Glauber dynamics of the Ising ferromagnet on the centred square lattice

Every site of the centred square lattice (each corner site has 4 axial bonds and 4 diagonal bonds; each centre site has 4 diagonal bonds) has a spin + or −. A configuration's weight has a factor 6/5 per axial bond with equal spins and 3/2 per diagonal bond with equal spins. At rate 1 each site is redrawn given the rest. Bound the generator's least nonzero decay rate Δ, for all large periodic systems whose sides are multiples of 6 cells.

All bounds and ranges are rounded outwards (lower limits down, upper ones up). The percentage width comes from the printed bounds.

Dobrushin's bound. A one-site difference between two coupled copies heals at rate 1. It spreads to a neighbour no faster than its influence, the total variation by which it changes that neighbour's law. So Δ ≥ 1 − Σ influence. Throughout, outside neighbours are treated as independent, even if shared or adjacent, which only adds cases. A site's law, as one neighbour (the partner) changes, with one row for each value of its odds:
other neighbours | odds +:− without the partner | P(+) if the partner is +, − | influence (decimals rounded up)
corner site, axial bond (largest only):
axial +++, diagonal ++−− | 216:125 | 1296/1921, 36/61 | 0.0845
axial +++, diagonal +−−− | 96:125 | 576/1201, 16/41 | 0.0894
axial ++−, diagonal ++−− | 6:5 | 36/61, 1/2 | 11/122
axial +−−, diagonal ++−− | 5:6 | 1/2, 25/61 | 11/122
axial −−−, diagonal +++− | 125:96 | 25/41, 625/1201 | 0.0894
corner site, diagonal bond (largest only):
axial ++++, diagonal +−− | 864:625 | 1296/1921, 576/1201 | 0.1951
axial +++−, diagonal +−− | 24:25 | 36/61, 16/41 | 500/2501
axial ++−−, diagonal ++− | 3:2 | 9/13, 1/2 | 5/26
axial +−−−, diagonal ++− | 25:24 | 25/41, 25/61 | 500/2501
axial −−−−, diagonal ++− | 625:864 | 625/1201, 625/1921 | 0.1951
centre site, diagonal bond:
diagonal +++ | 27:8 | 81/97, 9/13 | 180/1261
diagonal ++− | 3:2 | 9/13, 1/2 | 5/26
diagonal +−− | 2:3 | 1/2, 4/13 | 5/26
diagonal −−− | 8:27 | 4/13, 16/97 | 180/1261
With the largest influences rounded up, weighting corner and centre sites 16:13 multiplies each term by the neighbour's weight over the site's, and 1 − max(4·11/122 + (13/4)·5/26, (64/13)·1/5) gives Δ ≥ 7/488.

Pairs. Minus the generator is a sum H of projectors hₓ = 1 − (conditional average over site x), which commute unless adjacent, so H² ≥ H + Σ{h,h′} over bonds. Also {h,h′} ≥ −c(th + h′/t) for any t > 0, with c the two sites' maximal correlation given the rest. The largest distinct values:
bond | their odds without each other | joint weights | c²
axial | 216:125, 6:5 | [[1296,900], [625,625]] | 247500²/(2196·1250·1921·1525) = 54450/7148041
axial | 96:125, 96:125 | [[9216,10000], [10000,15625]] | 0.00798
axial | 96:125, 6:5 | [[576,400], [625,625]] | 110000²/(976·1250·1201·1025) = 24200/3003701
axial | 6:5, 6:5 | [[36,25], [25,25]] | 275²/(61·50·61·50) = 121/14884
diagonal | 864:625, 3:2 | [[1296,576], [625,625]] | 450000²/(1872·1250·1921·1201) = 0.03751
diagonal | 384:625, 3:2 | [[576,256], [625,625]] | 200000²/(832·1250·1201·881) = 0.03635
diagonal | 24:25, 3:2 | [[36,16], [25,25]] | 500²/(52·50·61·41) = 0.03845
diagonal | 3:2, 3:2 | [[9,4], [4,4]] | 20²/(13·8·13·8) = 25/676
So c ≤ 11/122 on axial bonds and 0.1961 on diagonal bonds. Then weighting corner and centre sites 49:39 multiplies each term by the neighbour's weight over the site's, and 1 − max(4·11/122 + (156/49)·0.1961, (196/39)·0.1961) gives Δ ≥ 0.0144.

Clusters. A semidefinite program shares the products in H² among the bonds and the connected sets of k sites, so that each set's Σb{h,h′} + Σah is ≥ 0 for every boundary. Then Δ ≥ 1 − Σa, summed over the sets that contain a site.
k | shapes | boundary cases | Δ ≥ (each a constant) | Δ ≥ (each a depends on the neighbours) | unknowns in the latter | seconds
2 | 2 | 290 | 0.0148 | 0.0762 | 88 | 0.2
3 | 5 | 5908 | 0.0363 | 0.103 | 471 | 19
Without the positive products of non-neighbours, k = 3 gives 0.101.

Upper bound. Δ ≤ ⟨H²⟩/⟨H⟩ for any test function. Take Σεₓuₓ, with u = 1, −1 on +, − and ε of one sign, of size 4:3 on corner and centre sites. With dₓ = hₓuₓ, the ratio is 1 + 2Σ_bonds Re(ε*ε′)⟨dd′⟩/Σ_sites |ε|²⟨d²⟩. Each average lies between its extremes over all boundary conditions of a surrounding patch:
patch | ⟨d²⟩ corner | ⟨d²⟩ centre | ⟨dd′⟩ axial | ⟨dd′⟩ diagonal | Δ ≤
14 sites (0.07 s) | 0.661 to 0.803 | 0.745 to 0.845 | −0.0603 to −0.0434 | −0.145 to −0.109 | 0.353
20 sites (0.9 s) | 0.698 to 0.789 | 0.773 to 0.83 | −0.0584 to −0.047 | −0.14 to −0.118 | 0.287
Per cell, the last is 1 + (−64·0.047 − 96·0.118)/(16·0.789 + 9·0.83). So 0.103 ≤ Δ ≤ 0.287, a width of 64% of the upper bound.